Smearing bounds for a quantum plasma of three species

Point charges Z fill space on a rigid background of charge density −3/(4πr_s³), with Coulomb forces, in Hartree units. We bound the ground-state energy per particle, ε, at r_s = 0.05, 0.6, 2 and 15.

Species | Fixed share | Z | Mass | Statistics
A | 0.4 | 1 | 1 | Fermi, one flavour
B | 0.5 | 2 | 2 | Fermi, one flavour
C | 0.1 | 3 | 3 | Fermi, two flavours

Bounds are rounded outwards (lower ones down, upper ones up), and each species' trial energy is rounded up. Gaps come from the printed numbers.

Following Lieb and Narnhofer, smear each charge over a radius R, with a share Q(y) of it within yR. By Newton's theorem that lowers the repulsion, and with the self-energies Z²α/R added the electrostatic energy is positive. Here α = (1 + ∫₀¹Q²/y² dy)/2. The background costs ZβR²/(2r_s³) more, with β = ∫₀¹y² dQ. The best R = r_s∛(Zα/β) bounds the potential energy by −cZ^(5/3)/r_s, where c = (3/2)∛(α²β).

(a) The density ∝ (1 − y⁶)/y² has Q = (7/6)y − (1/6)y⁷, so Q²/y² = 49/36 − (7/18)y⁶ + (1/36)y¹². Then 2α = 1 + 49/36 − 1/18 + 1/468 = 30/13, and β = 7/18 − 7/54 = 7/27. So ∛(α/β) = 1.645 and c ≤ 1.0523.

(b) The density ∝ y²(1 − y⁵) has Q = 2y⁵ − y¹⁰, so Q²/y² = 4y⁸ − 4y¹³ + y¹⁸. Then 2α = 1 + 4/9 − 2/7 + 1/19 = 1450/1197, and β = 10/7 − 5/6 = 25/42. So ∛(α/β) = 1.006 and c ≤ 0.9033.

(c) The density ∝ (1 + 2y²)(1 − y⁵) has Q = (40/49)y³ + (48/49)y⁵ − (15/49)y⁸ − (24/49)y¹⁰, so Q²/y² = (1600/2401)y⁴ + (3840/2401)y⁶ + (2304/2401)y⁸ − (1200/2401)y⁹ − (480/343)y¹¹ − (2304/2401)y¹³ + (225/2401)y¹⁴ + (720/2401)y¹⁶ + (576/2401)y¹⁸. Then 2α = 1 + 320/2401 + 3840/16807 + 256/2401 − 120/2401 − 40/343 − 1152/16807 + 15/2401 + 720/40817 + 576/45619 = 984720/775523, and β = 24/49 + 240/343 − 12/49 − 20/49 = 184/343. So ∛(α/β) = 1.058 and c ≤ 0.9004.

The uniform ball has α = β = 3/5 and c = 9/10, the best of these. Here ⟨Z^(5/3)⟩ = 0.4 + 0.5 × 3.1748 + 0.1 × 6.2403 = 2.6114, which one radius for all would raise to ∛(⟨Z²⟩²⟨Z⟩) = ∛(3.3² × 1.7) = 2.6454. Ideal Fermi seas bound the kinetic energy by (0.4 × 0.66850 + 0.5 × 0.38786 + 0.1 × 0.055709)/r_s² = 0.46690/r_s². From above, fermions take the best of a Fermi sea, a polarized one and a polarized determinant of Gaussians on a bcc lattice. The species are either mixed but independent, or apart in neutral domains, and the table has each one's energy per particle.

r_s | 0.05 | 0.6 | 2 | 15
ε ≥, uniform balls of one radius | 139.14 | −2.672 | −1.074 | −0.1567
ε ≥, (a) | 131.80 | −3.284 | −1.258 | −0.1812
ε ≥, (b) | 139.58 | −2.635 | −1.063 | −0.1552
ε ≥, (c) | 139.73 | −2.622 | −1.059 | −0.1547
ε ≥, uniform balls with R ∝ ∛Z | 139.75 | −2.621 | −1.059 | −0.1547
A mixed | 260.28 (sea) | 1.264 (sea) | −0.011 (sea) | −0.0243 (crystal)
B mixed | 124.44 (sea) | −1.481 (sea) | −0.785 (crystal) | −0.1390 (crystal)
C mixed | −9.78 (sea) | −3.871 (crystal) | −1.345 (crystal) | −0.1982 (crystal)
ε ≤, mixed | 165.36 | −0.622 | −0.531 | −0.0990
A apart | 690.06 (sea) | 3.911 (sea) | 0.150 (sea) | −0.0340 (crystal)
B apart | 184.34 (sea) | −1.519 (sea) | −0.892 (crystal) | −0.1637 (crystal)
C apart | 13.65 (sea) | −6.099 (crystal) | −2.263 (crystal) | −0.3468 (crystal)
ε ≤, apart | 369.56 | 0.195 | −0.612 | −0.1301
best gap/(0.9⟨Z^(5/3)⟩/r_s) | 54% | 51% | 38% | 16%

With each species in its own neutral domain, the kinetic bound becomes 0.99554/r_s², so ε ≥ 351.21 at r_s = 0.05. That exceeds the upper bound, so there they don't separate in that way.